Frustrating spins 1/2 on a 10-site fragment of the face-centred cubic lattice

All 10 sites have spin s = 1/2. H = Σ J Sᵢ·Sⱼ over 21 bonds:
J = 1 on 1–4, 1–5, 2–4, 2–7, 3–5, 3–7, 4–8, 5–8, 6–8, 7–8, 8–9, 8–10
J = x on 1–2, 1–3, 2–3, 4–5, 4–6, 4–7, 5–7, 5–9, 7–10
As x rises from 0, bound the first point x* at which the ground state's total spin changes.

Bounds are rounded outwards (lower ones down, upper ones up), and the intercepts and slopes of the states' lines are rounded up. Percentages come from the printed bounds.

Write H = A + xB. For x ≤ 0, Lieb–Mattis applies to the sublattices {1,2,3,8} and {4,5,6,7,9,10}, of spins 4×1/2 = 2 and 6×1/2 = 3, so S = 1. Let E be the lowest energy with S = 1, and F that of the other 5 sectors. Certified diagonalization (<0.1 s) gives, at x = 0:
S | multiplets | energy ≥ | slope ⟨B⟩ ≤
0 | 42 | −4.058 | 1.510
1 | 90 | −4.495 | 1.812
2 | 75 | −3.949 | 1.637
3 | 35 | −2.578 | 2.016
4 | 9 | −0.659 | 2.234
The one sector left out has energy ≥ 2.999.

Split B into solvable pieces, with S(…) summing spins:
  0.5 S(1,2,3)² ≥ 0.5×(1/2)×(3/2) = 0.375
  0.5 S₄·S(5,6) ≥ −0.5×(1/2)×(1 + 1) = −0.5; likewise S₄·S(6,7), S₅·S(4,9), S₅·S(7,9), S₇·S(4,10) and S₇·S(5,10)
Pairs in several pieces get their full J: 2×0.5 = 1 on 4–5, 4–6 (and pairs equivalent by symmetry). Subtract the squares' s(s+1) terms, 1.5×0.75 = 1.125. So B ≥ 0.375 − 6×0.5 − 1.125 = −3.75. By Weyl, F ≥ −4.058 − 3.75x while E's state at x = 0 gives E ≤ −4.494 + 1.812x, so x* ≥ 0.436/5.562 ≥ 0.0783.

E and F are concave, so they lie above their chords and below their states' lines ⟨A⟩ + x⟨B⟩. The spin holds while one of E's lines is under F's chords, and has changed once one of F's lines is under E's chords. A coarse scan first finds the spin changed at x = 1.5, so start there.
x = 1.5: E ≥ −5.518 with line −2.388 − 2.086x, and F ≥ −5.701 (S = 0) with line −1.777 − 2.615x.
  −4.494 + 1.812x minus F's chord is −0.436 at 0 and 3.925 at 1.5, so x* ≥ 1.5×0.436/4.361 ≥ 0.14.
  −1.777 − 2.615x minus E's chord is 2.718 at 0 and −0.1815 at 1.5, so x* ≤ 1.5×2.718/2.8995 ≤ 1.41.
x = 1: E ≥ −4.521 with line −2.624 − 1.896x, and F ≥ −4.451 (S = 0) with line −2.066 − 2.384x.
  −4.494 + 1.812x minus F's chord is −0.436 at 0 and 1.769 at 1, so x* ≥ 1×0.436/2.205 ≥ 0.19.
  −2.066 − 2.384x minus E's chord is 0.071 at 1 and −0.124 at 1.5, so x* ≤ 1 + 0.5×0.071/0.195 ≤ 1.19.
x = 0.5: E ≥ −3.73 with line −4.28 + 1.103x, and F ≥ −3.472 (S = 0) with line −3.631 + 0.321x.
  [0, 0.5] is safe: at worst, where two of E's lines meet at 0.214/0.709, −3.947 < −3.705.
  [0.5, 1] is safe: at worst, at 1, −4.520 < −4.451.
  −2.624 − 1.896x minus F's chord is −0.069 at 1 and 0.233 at 1.5, so x* ≥ 1 + 0.5×0.069/0.302 ≥ 1.114.
x = 1.2: E ≥ −4.909 with line −2.538 − 1.974x, and F ≥ −4.937 (S = 0) with line −1.962 − 2.477x.
  −2.538 − 1.974x minus F's chord is −0.061 at 1 and 0.0302 at 1.2, so x* ≥ 1 + 0.2×0.061/0.0912 ≥ 1.133.
  −1.962 − 2.477x minus E's chord is 0.082 at 1 and −0.0254 at 1.2, so x* ≤ 1 + 0.2×0.082/0.1074 ≤ 1.153.
x = 1.14: E ≥ −4.7903 with line −2.566 − 1.951x, and F ≥ −4.7887 (S = 0) with line −1.9954 − 2.4502x.
  [1, 1.14] is safe: at worst, at 1.14, −4.790 < −4.789.
  −2.566 − 1.951x minus F's chord is −0.00144 at 1.14 and 0.0298 at 1.2, so x* ≥ 1.14 + 0.06×0.00144/0.03124 ≥ 1.1427.
  −1.9954 − 2.4502x minus E's chord is 0.001672 at 1.14 and −0.02664 at 1.2, so x* ≤ 1.14 + 0.06×0.001672/0.028312 ≤ 1.1436.

So 1.1427 ≤ x* ≤ 1.1436. The width is 0.079% of the lower end, and Weyl's bound reached 6.9% of that end. To first order in x, S = 0 would cross at (−4.058 + 4.495)/(1.812 − 1.51) ≈ 1.45. Classical spins start to cant near 0.389. Further diagonalization finds a ground state with S = 0 at x = 1.15, 1.5, 2, 3, 5 and 10.